A two-dimensional donor in a disc with a magnetic field: hypervirial bounds

In effective atomic units, H = ½(−i∇ + A)² − 1/r acts in the 2D continuum region r < 5, with ψ = 0 at r = 5. The vector potential A_φ = 0.125r describes a uniform field B = 0.25. States go as e^(imφ). Use moments of the density to locate E, the second level with m = −1, and its force on the wall at r = R = 5, meaning −∂E/∂R at fixed potential. Levels are counted within that sector.

Bounds, including intermediate ones, are rounded outwards (lower ones down, upper ones up). Gaps come from the printed numbers.

Here ½(m/r + A_φ)² = 0.5/r² − 0.125 + 0.0078125r². With r = 5x and e = 50E, u = √r × (radial function) obeys −u″ + Qu = eu, where Q = (3/4)/x² − 10/x − 25/4 + (625/64)x². Let ∫u² dx = 1 and w = u′(1)². For g(0) = 0, the commutator with g∂ + ∂g gives ⟨Dg⟩ = g(1)w, where Dg = ½g‴ + 2(e − Q)g′ − Q′g. So
  g = x: w = 2e + 10⟨1/x⟩ + 25/2 − (625/16)⟨x²⟩
  g = x²: w = 4e⟨x⟩ − (3/2)⟨1/x⟩ + 30 + 25⟨x⟩ − (1875/32)⟨x³⟩
  g = x³: w = 6e⟨x²⟩ + 50⟨x⟩ + (75/2)⟨x²⟩ − (625/8)⟨x⁴⟩
  g = x⁴: w = 8e⟨x³⟩ + (15/2)⟨x⟩ + 70⟨x²⟩ + 50⟨x³⟩ − (3125/32)⟨x⁵⟩
  g = x⁵: w = 10e⟨x⁴⟩ + 24⟨x²⟩ + 90⟨x³⟩ + (125/2)⟨x⁴⟩ − (1875/16)⟨x⁶⟩
  g = x⁶: w = 12e⟨x⁵⟩ + (105/2)⟨x³⟩ + 110⟨x⁴⟩ + 75⟨x⁵⟩ − (4375/32)⟨x⁷⟩
  g = x⁷: w = 14e⟨x⁶⟩ + 96⟨x⁴⟩ + 130⟨x⁵⟩ + (175/2)⟨x⁶⟩ − (625/4)⟨x⁸⟩
  g = x⁸: w = 16e⟨x⁷⟩ + (315/2)⟨x⁵⟩ + 150⟨x⁶⟩ + 100⟨x⁷⟩ − (5625/32)⟨x⁹⟩
If Dg > 0 inside and g(1) ≤ 0, the two sides have opposite signs, so no level has that e. Dg is linear in e, so checking two energies excludes all between. The windows below are placed knowing the levels, from local-energy bounds.

g = 4x − 99x² + 573x³ − 1360x⁴ + 1573x⁵ − 889x⁶ + 198x⁷ has g(1) = 0 and
  x·Dg = e(8x − 396x² + 3438x³ − 10880x⁴ + 15730x⁵ − 10668x⁶ + 2772x⁷) + 377/2 − 2920x + 15975x² − (144467/4)x³ + (1046345/32)x⁴ − (201881/8)x⁵ + (183755/2)x⁶ − (2672175/16)x⁷ + (3889375/32)x⁸ − (61875/2)x⁹.
At e = −5 that is 377/2 − 2960x + 17955x² − (213227/4)x³ + (2787145/32)x⁴ − (831081/8)x⁵ + (290435/2)x⁶ − (2893935/16)x⁷ + (3889375/32)x⁸ − (61875/2)x⁹, which stays above 0.34 on 0 < x < 1, coming closest near x = 0.46.
At e = 1 that is 377/2 − 2912x + 15579x² − (130715/4)x³ + (698185/32)x⁴ − (76041/8)x⁵ + (162419/2)x⁶ − (2627823/16)x⁷ + (3889375/32)x⁸ − (61875/2)x⁹, which stays above 0.33 on 0 < x < 1, coming closest near x = 0.62.
This excludes −5 ≤ e ≤ 1.

g = x + 4x² − 190x³ + 1042x⁴ − 2383x⁵ + 2718x⁶ − 1538x⁷ + 346x⁸ has g(1) = 0 and
  x·Dg = e(2x + 16x² − 1140x³ + 8336x⁴ − 23830x⁵ + 32616x⁶ − 21532x⁷ + 5536x⁸) + 4 + (265/2)x − 1585x² + (137343/16)x³ − (159275/8)x⁴ + (68953/4)x⁵ − (693645/16)x⁶ + (3145325/16)x⁷ − (5392025/16)x⁸ + (480625/2)x⁹ − (973125/16)x¹⁰.
At e = 5 that is 4 + (285/2)x − 1505x² + (46143/16)x³ + (174165/8)x⁴ − (407647/4)x⁵ + (1915635/16)x⁶ + (1422765/16)x⁷ − (4949145/16)x⁸ + (480625/2)x⁹ − (973125/16)x¹⁰, which stays above 0.43 on 0 < x < 1, coming closest near x = 0.56.
At e = 9 that is 4 + (301/2)x − 1441x² − (26817/16)x³ + (440917/8)x⁴ − (788927/4)x⁵ + (4003059/16)x⁶ + (44717/16)x⁷ − (4594841/16)x⁸ + (480625/2)x⁹ − (973125/16)x¹⁰, which stays above 0.28 on 0 < x < 1, coming closest near x = 0.64.
This excludes 5 ≤ e ≤ 9.

g = −x² − 29x³ + 423x⁴ − 2103x⁵ + 5312x⁶ − 7600x⁷ + 6253x⁸ − 2766x⁹ + 511x¹⁰ has g(1) = 0 and
  x·Dg = e(−4x² − 174x³ + 3384x⁴ − 21030x⁵ + 63744x⁶ − 106400x⁷ + 100048x⁸ − 49788x⁹ + 10220x¹⁰) + 3/2 − 30x + (3395/2)x² − (43899/2)x³ + (3546195/32)x⁴ − (2195615/8)x⁵ + (11326045/32)x⁶ − (2311115/16)x⁷ − (788217/2)x⁸ + 973415x⁹ − (33129125/32)x¹⁰ + (4321875/8)x¹¹ − (3513125/32)x¹².
At e = 34 that is 3/2 − 30x + (3123/2)x² − (55731/2)x³ + (7227987/32)x⁴ − (7915775/8)x⁵ + (80679517/32)x⁶ − (60192715/16)x⁷ + (6015047/2)x⁸ − 719377x⁹ − (22009765/32)x¹⁰ + (4321875/8)x¹¹ − (3513125/32)x¹², which stays above 0.19 on 0 < x < 1, coming closest near x = 0.18.
At e = 36 that is 3/2 − 30x + (3107/2)x² − (56427/2)x³ + (7444563/32)x⁴ − (8252255/8)x⁵ + (84759133/32)x⁶ − (63597515/16)x⁷ + (6415239/2)x⁸ − 818953x⁹ − (21355685/32)x¹⁰ + (4321875/8)x¹¹ − (3513125/32)x¹², which stays above 0.15 on 0 < x < 1, coming closest near x = 0.42.
This excludes 34 ≤ e ≤ 36.

Local-energy bounds show that the second level is the only one between e = 9 and 34, with the next Δ ≈ 51.0 higher. For each degree of g, linear programs extend chains of excluded windows inwards from those two values until the steps become small, each aimed part of the way to the known level and checked exactly. On what is left, any g with g(1) = 1 puts w between the extremes of Dg.
degree | new windows | e ≥ | e ≤ | gap/Δ | w ≥ | w ≤ | seconds
4 | 0 | 9 | 34 | 0.49 | 43 | 101 | 0.08
6 | 0 | 9 | 34 | 0.49 | 44 | 97 | 0.09
8 | 3 | 12 | 34 | 0.43 | 52 | 97 | 0.2
10 | 15 | 17.9 | 20.4 | 0.049 | 62.7 | 67.8 | 0.5
12 | 11 | 18.54 | 19.17 | 0.012 | 64.0 | 65.4 | 0.5
14 | 22 | 18.71 | 18.93 | 0.0043 | 64.42 | 64.85 | 1
16 | 6 | 18.79 | 18.92 | 0.0025 | 64.57 | 64.83 | 0.6
The best of these give 0.3758 ≤ E ≤ 0.3784, and the force w/(2R³) = w/250 lies between 0.2582 and 0.2594.

The eigenfunction has e ≈ 18.89, ⟨1/x⟩ ≈ 2.814, ⟨x⟩ ≈ 0.5335 and ⟨x²⟩ ≈ 0.3494 (uncertified), so the first relation reads w ≈ 37.78 + 28.14 + 12.50 − 13.65 ≈ 64.8.